Moment hierarchy for the transverse-field Ising antiferromagnet on the maple-leaf lattice, J = (1, 1, 1), h = 0.8

Spins 1/2 with Pauli matrices X, Y, Z sit on the infinite maple-leaf lattice (3⁴.6). Its 2D cell has six sites (A1 to A6), and A4(0,−1) is A4 shifted by (0,−1) cells. Each cell's 15 bonds form three symmetry classes:
class 1, J₁ = 1: A1–A2, A1–A5, A2–A5, A3–A4, A3–A6, A4–A6 (making triangles)
class 2, J₂ = 1: A1–A4(0,−1), A2–A6, A3–A5(−1,0) (making dimers)
class 3, J₃ = 1: A1–A3(1,0), A1–A6(0,−1), A2–A3, A2–A4(0,−1), A4–A5(−1,0), A5–A6 (making hexagons)
H = Σ J ZᵢZⱼ − h Σ Xᵢ counts each bond once, with h = 0.8. Bound the ground-state energy per site, e.

Bounds and proved ranges are rounded outwards (lower ends down, upper ends up). Gaps and percentages come from the printed numbers.

Let z₁, z₂, z₃ be the means of ⟨ZZ⟩ over each class and x that of ⟨X⟩ over the sites. Then e = z₁ + 0.5 z₂ + z₃ − 0.8 x. A site's X term anticommutes with its half of its bonds, of norm 2.5. Their squares add, so e ≥ −√(0.8² + 2.5²) ≥ −2.6249.

Any state bounds e from above. These repeat a unit along the given cell vectors, perhaps with commuting or disjoint gates on top, so that interval arithmetic can evaluate them on the infinite lattice.
optimized unit | repeated by | e ≤
18 unentangled spins | (1,2) (1,−1) | −1.3339
twelve spins with 30 commuting gates exp(−iθSᶻSᶻ), one a bond, in local axes | (1,2) (1,0) | −1.3398
one 13-site and one 11-site cluster | (2,0) (1,2) | −1.3390
one 13-site and one 11-site cluster joined by four 4-site and one 3-site gate | (2,0) (1,2) | −1.3425

The matrix ⟨P†Q⟩ over any list of operators is positive semidefinite in every state. A ground state averaged over symmetries keeps its energy, so entries can be equated under translations and 6 point operations, and many vanish or coincide by spin symmetries and time reversal. Optimizing over the remaining entries, or moments, is a semidefinite program, whose dual certificate is verified in interval arithmetic. The list is centred on A1, with 1 included, and reach is the sum of an operator's sites' distances from the centre, in bonds. For example, with A1, A2, A4(0,−1), A3(1,0) as sites 0 to 3, the matrix's real part includes
P \ Q | Z₀ | Z₁ | Z₂ | Z₃ | iY₀
Z₀ | 1 | z₁ | z₂ | z₃ | x
Z₁ | z₁ | 1 | z₃ | ⟨Z₁Z₃⟩ | 0
Z₂ | z₂ | z₃ | 1 | ⟨Z₂Z₃⟩ | 0
Z₃ | z₃ | ⟨Z₁Z₃⟩ | ⟨Z₂Z₃⟩ | 1 | 0
iY₀ | x | 0 | 0 | 0 | 1

rung | operators added (how many) | moments | e ≥ | relative gap to −1.3425 | uncertified z₁, z₂, z₃, x | seconds
1 | X, Y, Z to reach 1 (18); H's own bond strings to reach 1 (5) | 41 | −1.5348 | 14% | −0.44, −0.03, −0.75, 0.42 | <0.1
2 | X, Y, Z to reach 3 (90); H's own bond strings to reach 4 (27) | 430 | −1.4557 | 8.4% | −0.33, 0.03, −0.69, 0.55 | 0.2
3 | other Pauli strings on bonds to reach 2 (72) | 1300 | −1.3802 | 2.8% | −0.31, 0.11, −0.71, 0.52 | 1
4 | X, Y, Z to reach 4 (147); H's own bond strings to reach 7 (90); other Pauli strings on bonds to reach 5 (384) | 6890 | −1.3723 | 2.2% | −0.31, 0.11, −0.71, 0.51 | 110

Starting from rung 3's −1.3802, each group of operators is either dropped or extended by one shell, and the extensions' gains were used to choose rung 4:
operators | e ≥ if dropped | next reach (how many) | moments | e ≥ if extended
X, Y, Z | −1.3971 | 4 (147) | 1819 | −1.3797
H's own bond strings | −1.4881 | 5 (48) | 1592 | −1.3797
other Pauli strings on bonds | −1.4557 | 3 (168) | 2526 | −1.3746
Dropping H's own bond strings costs most, 0.1079 or 286% of that rung's gap. Of the extensions that were run, that of other Pauli strings on bonds gains most, 0.0056 or 15% of that rung's gap.

Rung 4 raises the −2.6249 found by hand to −1.3723, with a separate certificate that isn't printed. So −1.3723 ≤ e ≤ −1.3425, which is 0.0086 to 0.0384 below the unentangled state's −1.3339. Diagonalizing 12 sites with periods (1,2) (1,0) gives an uncertified −1.3407, which the upper bound rules out for the infinite lattice. Minimizing and maximizing a mean under rung 3 and e ≤ −1.3425 bounds it too.
symmetry-averaged mean | rung 4, uncertified | best trial state | proved range
z₁ | −0.314 | −0.306 | −0.334 to −0.219
z₂ | 0.113 | 0.160 | −0.148 to 0.301
z₃ | −0.711 | −0.768 | not run
x | 0.505 | 0.436 | 0.312 to 0.688
ZZ on A1–A6 (2 steps) | 0.432 | not run | 0.123 to 0.638
ZZ on A1–A2(1,0) (2 steps) | 0.695 | not run | 0.273 to 0.896
ZZ on A1–A4(1,−1) (3 steps) | −0.649 | not run | −0.908 to −0.105
ZZ on A1–A4 (3 steps) | −0.488 | not run | not run
ZZ on A1–A3(1,1) (4 steps) | 0.419 | not run | not run

At other values of h, rung 3 and a state with commuting gates, its repeating unit and angles chosen afresh for each row, give these bounds, beside the rung's uncertified means:
h | e ≥ | e ≤ | relative gap | z₁ | z₂ | z₃ | x | ZZ on A1–A6
0.2 | −1.1789 | −1.1777 | 0.10% | −0.33 | 0.32 | −0.98 | 0.13 | 0.35
0.4 | −1.2185 | −1.2106 | 0.65% | −0.33 | 0.26 | −0.91 | 0.27 | 0.38
0.6 | −1.2872 | −1.2650 | 1.8% | −0.32 | 0.18 | −0.81 | 0.41 | 0.43
1 | −1.4918 | −1.4346 | 4.0% | −0.30 | 0.05 | −0.62 | 0.60 | 0.42
1.2 | −1.6184 | −1.5620 | 3.6% | −0.28 | 0.002 | −0.54 | 0.67 | 0.39
1.6 | −1.9109 | −1.8545 | 3.0% | −0.23 | −0.08 | −0.38 | 0.79 | 0.25